Vibrational levels v = 0 to 7 of ⁸⁶Sr³¹P

The ²Π state of ⁸⁶Sr³¹P, not rotating and with electron spin ignored, is modelled in cm⁻¹ on the whole line by

H = −1.251 d²/dx² + V, V = 16830y² + 600y³ + 300y⁴ − 300y⁵, y = 1 − e⁻ˣ < 1.

Here x = 1.3(r − 2.67) for a bond length r in Å, and the reduced mass 22.766 u gives the kinetic coefficient K = 1.251. V was fitted to B3LYP/def2-TZVPP energies from 2.42 to 3.05 Å (rms error 2 cm⁻¹ about its unrounded minimum) and made to keep a single well outside that range; the rounded numbers define H.

Enclose the eigenvalues E₀ < … < E₇. Could a single Morse curve have these 8 levels? All claims are about this model, not about experiment.

Bounds, including derived ones and any figure marked "at least", are rounded outwards (lower ones down, upper ones up). Unless stated otherwise, widths and differences come from the printed numbers.

A lower bound on E₇ from a trial function needs one on E₈ first. The Morse curve M = 16770(y + 0.002)² − 8 lies under V, since V − M ≈ 7.933 − 67.08y + 60y² + 600y³ + 300y⁴ − 300y⁵ is never negative for y ≤ 1 (Sturm's theorem). Its levels, 290.2638(v + ½) − 1.251(v + ½)² − 8, are lower bounds by the min–max principle: E₀ ≥ 136.8, E₁ ≥ 424.5, E₂ ≥ 709.8, E₃ ≥ 992.5, E₄ ≥ 1272.8, E₅ ≥ 1550.6, E₆ ≥ 1825.8, E₇ ≥ 2098.6 and E₈ ≥ 2368.8.

As trial functions take φ_v = exp(−(115.85 − v)x − 116.2e⁻ˣ) L_v^(231.7 − 2v)(232.4e⁻ˣ), with L a Laguerre polynomial. They are the eigenfunctions of a Morse curve close to 16892(y + 0.00129)², and their mean energies ε and variances σ² are rational. Kato's inequalities, ε − σ²/(β − ε) ≤ E_v ≤ ε + σ²/(ε − α) for E_(v−1) ≤ α < ε < β ≤ E_(v+1), pass each level's best bound so far to its neighbour. Going down, the first step is 2111.3624 − 26.52/(2368.8 − 2111.3624) for E₇. Going up from E₀ ≤ 144.835, the first step is 432.7146 + 13.51/287.8796 for E₁.

v | ε | σ² | lower | upper
0 | 144.8350 | 5.819 | 144.814 | 144.835
1 | 432.7146 | 13.51 | 432.667 | 432.762
2 | 718.2858 | 14.94 | 718.233 | 718.339
3 | 1001.5442 | 13.14 | 1001.497 | 1001.591
4 | 1282.4853 | 10.92 | 1282.446 | 1282.525
5 | 1561.1048 | 10.86 | 1561.065 | 1561.144
6 | 1837.3986 | 15.34 | 1837.342 | 1837.455
7 | 2111.3624 | 26.52 | 2111.259 | 2111.460

Lehmann's method uses all functions at once: if (H − λ)(H − 2368.8) is negative on a j-dimensional space, at least j levels lie between λ and 2368.8, and as at most 8 lie below that, E_(8−j) > λ. Take exp(−(108.85 + k)x − 116.2e⁻ˣ) for k = 0, …, N − 1, which span φ₀ to φ₇ at N = 8. With Ritz values from above, the widths for some of the levels, in parts per million of the fundamental (287.9 cm⁻¹), are as follows. The first row is the table above, and the others are taken before rounding. Only the first row's time includes optimizing the exponents.

functions | E₀ | E₁ | E₃ | E₅ | E₆ | E₇ | time
one each | 73 | 330 | 330 | 270 | 390 | 700 | 700 ms
N = 8 | <0.001 | <0.001 | 0.10 | 34 | 74 | 280 | 8 ms
N = 12 | <0.001 | <0.001 | <0.001 | <0.001 | 0.0042 | 0.40 | 10 ms
N = 16 | <0.001 | <0.001 | <0.001 | <0.001 | <0.001 | <0.001 | 20 ms

For v = 2, 3 and 4, ε is provably below E_v (by up to 0.0048), so the mean alone would have been a false upper bound. The best of these enclosures for ⁸⁶Sr³¹P, rounded outwards, are:

v | E_v | E_v − 2E_(v−1) + E_(v−2)
0 | [144.81524, 144.81525] | –
1 | [432.70823, 432.70824] | –
2 | [718.28755, 718.28756] | [−2.31369, −2.31365]
3 | [1001.54900, 1001.54901] | [−2.31789, −2.31785]
4 | [1282.48844, 1282.48845] | [−2.32203, −2.32199]
5 | [1561.10181, 1561.10182] | [−2.32609, −2.32605]
6 | [1837.38510, 1837.38511] | [−2.33010, −2.33006]
7 | [2111.33435, 2111.33436] | [−2.33406, −2.33402]

A Morse spectrum has equal second differences, so these levels are not one. Extrapolating it from the lowest three gives 21E₂ − 35E₁ + 15E₀ for v = 7. That lies in [2111.47875, 2111.47946], and is too high by at least 0.14 cm⁻¹.

Gaps and ratios use the printed bounds unless stated. Intermediate decimals and uncertified values are each rounded from full precision.